An electron in a layer with a magnetic field: local-energy bounds

In effective atomic units, H = −½ d²/dz² + 18(z − 0.5)² acts in the 1D continuum region 0 < z < 1, with ψ = 0 on both walls. A magnetic field B = 6 lies in the plane of the walls, and the momentum along them centres its parabola at z = 0.5. Bound E, the lowest level, from both sides.

Bounds, including intermediate ones, are rounded outwards (lower ones down, upper ones up). Gaps and shortfalls come from the printed numbers.

Since 4.5 − 18z + 18z² ≥ 0, and the lowest level without it is at least 4.934, E ≥ 4.934.

Put z = x and write ψ = f(x). On 0 < x < 1,
  Hf = [−f″ + (9 − 36x + 36x²)f]/2.
The boundary conditions are f(0) = 0 and f(1) = 0. If f > 0 inside, E lies between the extremes of the local energy e = Hf/f (Barta). For e to stay finite, f needs f″(0) = 0 and f″(1) = 0.

For f = a₀ + a₁x + a₂x² + a₃x³ + a₄x⁴ that means a₀ = 0, a₂ = 0, a₀ + a₁ + a₂ + a₃ + a₄ = 0 and a₂ + 3a₃ + 6a₄ = 0, so f = x − 2x³ + x⁴ = x(1 − x)(1 + x − x²). Then e = (21 − 27x − 9x² + 72x³ − 36x⁴)/(2 + 2x − 2x²), which is least near x = 0.50 and greatest at x = 0, so 4.79 ≤ E ≤ 10.51.

Degree 6 allows:
  f = x(1 − x)(1 + x + x² − 4x³ + 2x⁴) = x − 5x⁴ + 6x⁵ − 2x⁶,
  f′ = 1 − 20x³ + 30x⁴ − 12x⁵,
  f″ = −60x² + 120x³ − 60x⁴,
  2·Hf = 9x + 24x² − 84x³ + 15x⁴ + 234x⁵ − 414x⁶ + 288x⁷ − 72x⁸,
  e = (9 + 33x − 51x² − 36x³ + 198x⁴ − 216x⁵ + 72x⁶)/(2 + 2x + 2x² − 8x³ + 4x⁴).
Expand both polynomials in x^j(1 − x)^(6 − j):
j | numerator | denominator | ratio
0 | 9 | 2 | 4.50
1 | 87 | 14 | 6.21
2 | 249 | 42 | 5.93
3 | 270 | 60 | 4.50
4 | 249 | 42 | 5.93
5 | 87 | 14 | 6.21
6 | 9 | 2 | 4.50
The denominators are positive, so f has no other zero and e is a weighted mean of the ratios. Rows 0 and 1, rounded outwards, prove 4.50 ≤ E ≤ 6.22. Subdivision sharpens that to 4.49 ≤ E ≤ 5.60, with e least at x = 0.

Degree 10 does better:
  f = x(1 − x)(3 + 3x + 2x² − 7x³ − x⁴ − 3x⁵ + 15x⁶ − 12x⁷ + 3x⁸) = 3x − x³ − 9x⁴ + 6x⁵ − 2x⁶ + 18x⁷ − 27x⁸ + 15x⁹ − 3x¹⁰,
  f′ = 3 − 3x² − 36x³ + 30x⁴ − 12x⁵ + 126x⁶ − 216x⁷ + 135x⁸ − 30x⁹,
  f″ = −6x − 108x² + 120x³ − 60x⁴ + 756x⁵ − 1512x⁶ + 1080x⁷ − 270x⁸,
  2·Hf = 33x − 21x³ + 15x⁴ − 414x⁵ + 954x⁶ − 630x⁷ − 693x⁸ + 1755x⁹ − 1539x¹⁰ + 648x¹¹ − 108x¹²,
  e = (33 + 33x + 12x² + 27x³ − 387x⁴ + 567x⁵ − 63x⁶ − 756x⁷ + 999x⁸ − 540x⁹ + 108x¹⁰)/(6 + 6x + 4x² − 14x³ − 2x⁴ − 6x⁵ + 30x⁶ − 24x⁷ + 6x⁸).
Expand both polynomials in x^j(1 − x)^(10 − j):
j | numerator | denominator | ratio
0 | 33 | 6 | 5.5000
1 | 363 | 66 | 5.5000
2 | 1794 | 328 | 5.4695
3 | 5271 | 954 | 5.5252
4 | 9840 | 1776 | 5.5405
5 | 11958 | 2180 | 5.4853
6 | 9840 | 1776 | 5.5405
7 | 5271 | 954 | 5.5252
8 | 1794 | 328 | 5.4695
9 | 363 | 66 | 5.5000
10 | 33 | 6 | 5.5000
Rows 2 and 4, rounded outwards, prove 5.4695 ≤ E ≤ 5.5406. Subdivision sharpens that to 5.4957 ≤ E ≤ 5.5166, with e least near x = 0.11.

The next level is Δ ≈ 15.5 higher. Polynomials fitted to flatten e about a numerical solution's energy, checked exactly, give:
degree | lower | upper | gap/Δ | seconds
6 | 5.29 | 5.77 | 0.031 | 0.009
8 | 5.494 | 5.531 | 0.0024 | 0.01
10 | 5.5104 | 5.5120 | 1.0e-4 | 0.02
12 | 5.511157 | 5.511227 | 4.5e-6 | 0.02
15 | 5.5111908 | 5.5111929 | 1.4e-7 | 0.03

At E ≈ 5.511 the eigenfunction's series begins x − 0.337x³ − 3x⁴ + 1.83x⁵, and f/3 begins x − 0.333x³ − 3x⁴ + 2x⁵. The printed f of degree 10 has ⟨z⟩ ≈ 0.5000, against 0.5000 for the eigenfunction (both uncertified). Its bounds are 0.0013 Δ apart, while its mean energy is only 5.7e-8 Δ above E (from unrounded values). The comparison bound falls short of the best upper bound by 0.037 Δ (potential's minimum).

Local-energy bounds on the same level as the outer wall moves:
outer wall's z | lower | upper
0.7 | 10.747 | 10.748
0.9 | 6.603 | 6.604
1 | 5.511 | 5.512
1.3 | 4.120 | 4.121